Bound states of a network with seven attractive vertices and two leads

The wires are AB, EI, GH, JL of length 1; AD, EG, HI of length 2; BC, BE, CF, EM, GJ, HK, KM of length 3. Half-infinite leads start at J and K. A continuous ψ has the energy ∫ψ′² + Σαψ(vertex)², with α = −2 at K, L and M; α = −1 at C, E, H and I; α = 0 at D, F, G and J; α = 1 at A and B. Count the levels λ = −κ² below the continuum, and bound them.

Bounds on λ and κ are rounded outwards (lower ones down, upper ones up), and for the supersolution κ coth κℓ is rounded down and κ/sinh κℓ up. Percentages and factors come from the printed bounds, and are rounded up.

For given vertex values, named after the vertices, the least energy is approached with ψ linear on the wires and nearly constant on the leads:

5A²/2 + 8B²/3 − C²/3 + D²/2 + 7E²/6 + F²/3 + 11G²/6 + 5H²/6 + I²/2 + 4J²/3 − 4K²/3 − L² − 4M²/3 − 2AB − AD − 2BC/3 − 2BE/3 − 2CF/3 − EG − 2EI − 2EM/3 − 2GH − 2GJ/3 − HI − 2HK/3 − 2JL − 2KM/3
= (1/2)(D − A)² + 2(A − B/2)² + (1/3)(F − C)² − (2/3)(C + B/2)² + (7/3)(B − E/7)² − (L + J)² + (7/3)(J − G/7)² + (25/14)(G − 7E/25 − 14H/25)² + (1/2)(I − 2E − H)² − (536/525)(E + 84H/67 + 175M/536)² + (277/201)(H − 67K/277 + 84M/277)² − (1175/831)(K + 193M/1175)² − (12343/9400)M².

With five negative squares, there are exactly five negative levels.

Cutting every wire at its midpoint lowers all levels, and forcing ψ = 0 at a vertex's neighbours raises the lowest. Either way, each attractive vertex is left at the centre of a star, whose κ solves one equation.

vertex | cut star | pinned star
C | κ[2 tanh(3κ/2)] = 1, κ ≤ 0.661 | κ[2 coth(3κ)] = 1, κ ≥ 0.429
E | κ[tanh(κ/2) + tanh(κ) + 2 tanh(3κ/2)] = 1, κ ≤ 0.504 | unbound: Σ1/ℓ = 13/6 ≥ 1
H | κ[tanh(κ/2) + tanh(κ) + tanh(3κ/2)] = 1, κ ≤ 0.627 | unbound: Σ1/ℓ = 11/6 ≥ 1
I | κ[tanh(κ/2) + tanh(κ)] = 1, κ ≤ 0.888 | unbound: Σ1/ℓ = 3/2 ≥ 1
K | κ[1 + 2 tanh(3κ/2)] = 2, κ ≤ 0.761 | κ[1 + 2 coth(3κ)] = 2, κ ≥ 0.648
L | κ[tanh(κ/2)] = 2, κ ≤ 2.4 | κ[coth(κ)] = 2, κ ≥ 1.91
M | κ[2 tanh(3κ/2)] = 2, κ ≤ 1.082 | κ[2 coth(3κ)] = 2, κ ≥ 0.994

So −5.76 ≤ λ₁ ≤ −3.64.

For given vertex values, the least energy plus κ²∫ψ² is a quadratic form. Its matrix Q has the diagonal α + κ×(leads) + Σκ coth κℓ and the off-diagonals −κ/sinh κℓ. At κ = 1.98, (κ coth κℓ, κ/sinh κℓ) is (2.056, 0.558) for ℓ = 1; (1.981, 0.076) for ℓ = 2; (1.980, 0.011) for ℓ = 3. Rounded down and applied to (1, 1, 1, 1, 1, 1, 1, 1, 1, 2, 1, 20, 1), Q gives

A: 5.037×1 − 0.558×1 − 0.076×1 = 4.403
B: 7.016×1 − 0.558×1 − 0.011×(1 + 1) = 6.436
C: 2.960×1 − 0.011×(1 + 1) = 2.938
D: 1.981×1 − 0.076×1 = 1.905
E: 6.997×1 − 0.011×(1 + 1) − 0.076×1 − 0.558×1 = 6.341
F: 1.980×1 − 0.011×1 = 1.969
G: 6.017×1 − 0.076×1 − 0.558×1 − 0.011×2 = 5.361
H: 5.017×1 − 0.558×1 − 0.076×1 − 0.011×1 = 4.372
I: 3.037×1 − 0.558×1 − 0.076×1 = 2.403
J: 6.016×2 − 0.011×1 − 0.558×20 = 0.861
K: 3.940×1 − 0.011×(1 + 1) = 3.918
L: 0.056×20 − 0.558×2 = 0.004
M: 1.960×1 − 0.011×(1 + 1) = 1.938

Such a positive vector with no negative row (a supersolution) makes Q positive semidefinite, so λ₁ ≥ −3.9204. In general Q has one negative pivot for each level below −κ². Take the pivots from A to M.

At κ = 1.975 they are 5.03, 6.94, 2.95, 1.98, 6.98, 1.97, 6.00, 4.95, 2.98, 6.00, 3.93, 0.00052, 1.95, and at 1.974 the negative one is L's −0.00045, so −3.9007 ≤ λ₁ ≤ −3.8966.
At κ = 1.002 they are 3.35, 4.11, 1.01, 1.02, 3.36, 0.997, 3.34, 2.14, 1.10, 3.32, 1.01, −0.904, 0.00043, and at 1.001 the negative ones are L's −0.90 and M's −0.0016, so −1.0041 ≤ λ₂ ≤ −1.0020.
At κ = 0.643 they are 2.88, 3.17, 0.330, 0.693, 2.21, 0.560, 2.49, 1.20, 0.313, 2.42, −0.062, −1.22, 0.031, and at 0.642 the negative ones are K's −0.065, L's −1.2 and M's −0.0031, so −0.4135 ≤ λ₃ ≤ −0.4121.
At κ = 0.52 they are 2.76, 2.89, 0.118, 0.596, 1.87, 0.124, 2.23, 0.915, −0.042, 2.28, −0.031, −1.07, 0.516, and at 0.519 the negative ones are I's −0.046, K's −0.059, L's −1.2 and M's −0.19, so −0.2704 ≤ λ₄ ≤ −0.2693.
At κ = 0.506 they are 2.74, 2.86, 0.095, 0.585, 1.84, −0.016, 2.21, 0.885, −0.035, 2.30, 0.048, −1.61, −1.43, and at 0.505 the negative ones are F's −0.028, I's −0.059, K's −0.14, L's −1.3 and M's −0.59, so −0.2561 ≤ λ₅ ≤ −0.2550.

Against those upper bounds, κ² of the deepest cut stars overstates the binding energies by at most 48%, 17%, 92%, a factor of 2.2 and 72%, and the supersolution, with κ set just above the numerical ground state's, overstates the first by at most 0.62%.